Lowest level of an undecomino with free and hard walls

· A B C
D E F ·
G H I ·
J K · ·

In the union of these 11 unit squares, a particle has the energy ∫|∇ψ|² + ∮αψ², so that ∂ψ/∂n + αψ = 0 on the boundary. Here α = ∞ (hard, ψ = 0) along the left of DGJ, the right of FI and the bottom of I; and α = 0 (free, or Neumann) on every other wall. Bound the lowest eigenvalue λ, in the continuum. Where is the coarse lower bound's slack?

Bounds are rounded outwards (lower ones down, upper ones up). Gaps come from the printed bounds.

Along a straight run of squares, the energy per unit probability is at least the lowest level of an interval with the same length and end coefficients.

direction | runs | length | α at the ends | level ≥
along x | ABC | 3 | 0, 0 | 0
along x | DEF, GHI | 3 | ∞, ∞ | 1.096
along x | JK | 2 | 0, ∞ | 0.616
along y | AEHK | 4 | 0, 0 | 0
along y | BFI | 3 | 0, ∞ | 0.274
along y | C | 1 | 0, 0 | 0
along y | DGJ | 3 | 0, 0 | 0

No square's two runs are cheaper than A's, so slicing gives only λ ≥ 0.

From above, try a piecewise bilinear ψ with these corner values:

 · 19 15 13 10
 0 12 13  0 12
 0  6  6  0  ·
 0  3  0  0  ·
 0  2  3  ·  ·

Summed over A to K, ∫|∇ψ|² = (160 + 796 + 528 + 576 + 256 + 664 + 144 + 144 + 144 + 40 + 28)/6 = 580 and ∫ψ² = (7906 + 4150 + 2964 + 1008 + 3208 + 1132 + 252 + 576 + 144 + 76 + 154)/36 = 3595/6. So λ ≤ 696/719 ≤ 0.9681.

Hersch's method gives each shared edge its own number p, and adds p∫ψ² over that edge to the energy on one side and −p∫ψ² on the other, which changes nothing in total. Each square then separates into intervals with these Robin coefficients at their ends (α at walls), and λ is at least the lowest square's level. The table gives each interval's two coefficients and its ground state, with rounded constants and coordinates measured within the square, and adds up the exact levels, each rounded down.

square | x ends: ground state | y ends: ground state | level ≥
A | (0, −0.1): cosh(0.322x) | (0.6, 0): cos(0.705(1−y)) | −0.104 + 0.497 = 0.393
B | (0.1, −0.5): cosh(0.719x + 0.14) | (1.4, 0): cos(0.967(1−y)) | −0.517 + 0.934 = 0.417
C | (0.5, 0): cos(0.653(1−x)) | (0, 0): 1 | 0.426
D | (∞, −1): x | (0.5, 0): cos(0.653(1−y)) | 0.426
E | (1, 0): cos(0.860(1−x)) | (0.8, −0.6): sinh(0.513y + 0.76) | 0.740 − 0.263 = 0.477
F | (0, ∞): cos(πx/2) | (0.9, −1.4): cosh(1.44y + 0.74) | 2.467 − 2.065 = 0.402
G | (∞, −0.7): sin(0.921x) | (0.4, −0.5): cosh(0.557y + 0.90) | 0.847 − 0.311 = 0.536
H | (0.7, 0.9): cos(1.18x − 0.53) | (0.1, −0.8): cosh(0.999y + 0.10) | 1.401 − 0.999 = 0.402
I | (−0.9, ∞): sin(0.542(1−x)) | (∞, −0.9): sin(0.542y) | 0.294 + 0.294 = 0.588
J | (∞, −0.6): sin(1.05x) | (0, −0.4): cosh(0.678y) | 1.108 − 0.460 = 0.648
K | (0.6, 0): cos(0.705(1−x)) | (0, −0.1): cosh(0.322y) | 0.497 − 0.104 = 0.393

Hence λ ≥ 0.393, set by A and K. Subdividing tightens this. Each row below uses the optimal p on its grid for the lower bound, and Rayleigh–Ritz with piecewise biquadratic functions for the upper one. Graded parts grow as 1:3:5:… from both ends.

parts per side | numbers p | functions | lower | upper | gap/upper | time
1 | 14 | 47 | 0.422 | 0.741 | 43% | 8 ms
2 equal | 72 | 183 | 0.479 | 0.694 | 31% | 20 ms
4 graded | 320 | 719 | 0.548 | 0.648 | 15% | 40 ms
8 graded | 1344 | 2847 | 0.586 | 0.630 | 7.0% | 0.1 s
16 graded | 5504 | 11327 | 0.604 | 0.623 | 3.0% | 0.7 s

With undivided squares, the best p makes all 11 levels equal, and their Lagrange multipliers act as probabilities. On the best trial state the 11 inequalities have a total slack of 0.623 − 0.422 ≈ 0.20. The shares, uncertified, are:

square | multiplier | trial probability | slack
C | 46.5% | 38.4% | 40.0%
A | 16.5% | 22.6% | 1.5%
B | 23.4% | 22.3% | 34.8%
E | 5.9% | 7.5% | 2.8%
F | 3.6% | 3.7% | 16.2%
D | 1.0% | 1.8% | 1.0%
H | 1.4% | 1.7% | 1.7%
K | 0.8% | 0.8% | 1.3%
G | 0.4% | 0.6% | <0.1%
I | 0.3% | 0.4% | 0.7%
J | 0.2% | 0.2% | <0.1%